Three proposed lower bounds for masses 5, 1 and 1 and charges −1, −1 and 3/2

In the 3D continuum (ħ = 1), three particles with masses 5, 1 and 1 and charges −1, −1 and 3/2 have
H = p₁²/10 + p₂²/2 + p₃²/2 + 1/r₁₂ − 3/(2r₁₃) − 3/(2r₂₃).
E is the bottom of the spectrum at zero total momentum, with no exchange symmetry imposed.
Test these claims.
(a) p₃² = (p₁ + p₂)² ≤ 2p₁² + 2p₂² decouples the particles, with masses 5/11 and 1/3. Dropping the repulsion, E ≥ −(5/11)·(3/2)²/2 − (1/3)·(3/2)²/2.
(b) Particle 1 has at least −15/16, and screens particle 2's attraction from 3/2 to 1/2, so E ≥ −15/16 − (1/2)·(1/2)²/2.
(c) With reduced masses 5/6 and 1/2, the cross term p₁·p₂ vanishes for s orbitals and the repulsion is positive, so E ≥ −15/16 − 9/16.

Final and intermediate bounds are rounded outwards (lower ones down, upper ones up), with their coefficients rounded in the safe direction and the masses around a fixed centre up. The gap comes from the printed bounds.

1. A trial state. Any state's mean energy bounds E from above. Put r₁₂ = x + y, r₁₃ = x + z, r₂₃ = y + z, with volume r₁₂r₁₃r₂₃ dx dy dz. For the weight exp(−αx − βy − γz), let Π = αβγ. In units of 1/Π³, the overlap (the integral of 1) is 2(α + β + γ)(αβ + αγ + βγ) − 4Π, and the integral of 1/r₁₂ is 2α²β² + (α + β + γ)Π. By parts, ψ = e^(−F) has ⟨p²⟩ = ⟨∇²F⟩/2. Take ψ = exp(−r₁₂/2 − 4r₁₃ − r₂₃).
ψ² has (α, β, γ) = (9, 3, 10), Π = 270 and overlap 2·22·147 − 4·270 = 5388. 1/r₁₂ gives 2·27² + 5940 = 7398, 1/r₁₃ gives 2·90² + 5940 = 22140 and 1/r₂₃ gives 2·30² + 5940 = 7740.
Then p₁² gives (1/2)·7398 + 4·22140 = 92259, p₂² gives (1/2)·7398 + 7740 = 11439 and p₃² gives 4·22140 + 7740 = 96300. The kinetic energy is 0.1·92259 + (1/2)·11439 + (1/2)·96300 = 63095.4 and the net attraction is −7398 + (3/2)·22140 + (3/2)·7740 = 37422.
Multiplying the exponents by λ gives ⟨H⟩ ≤ 11.7104λ² − 6.94543λ. At λ ≈ 0.2965, E ≤ −6.94543²/(4·11.7104) ≤ −1.0298.

2. A bound that holds. Since p₃² = (p₁ + p₂)² = 0.29p₁² − 29p₂²/71 + (100/71)(0.71p₁ + p₂)², the kinetic energy is at least that of masses 2.05 and 1.70 around a fixed centre. Without 1/r₁₂ the ground state is exp(−3.075r₁₃ − 2.55r₂₃), at −2.30625 − 1.9125 = −135/32, and the next level is 1.434375 higher. The bare ground state has ⟨r₁₂⟩ = 3/6.15 + 3/5.1 − (3·3.075² + 7·3.075·2.55 + 3·2.55²)/(2·(45/8)³) ≤ 0.7874, so by Cauchy–Schwarz 1/r₁₂ is at least 1/0.7874 times its projector. That lifts this one state and leaves the next level where it is.
E ≥ −135/32 + min(1/0.7874, 1.434375) ≥ −2.9488.

3. The claims.
(a) comes to −0.8864 (rounded down), and is false: the trial state lies at least 0.1434 below it. That raises the kinetic energy, where a lower bound has to lower it.
(b) comes to −1, and is false: the trial state lies at least 0.0298 below it. By Newton's theorem 1/r₂₃ is the most that a spherical cloud can repel, so this is an upper bound.
(c) comes to −1.5, which the bounds here don't decide. The argument fails. The term p₁·p₂ takes both signs, and a correlated state can make it negative.

Result: −2.9488 ≤ E ≤ −1.0298. The gap is 186% of the trial state's total binding, 1.0298.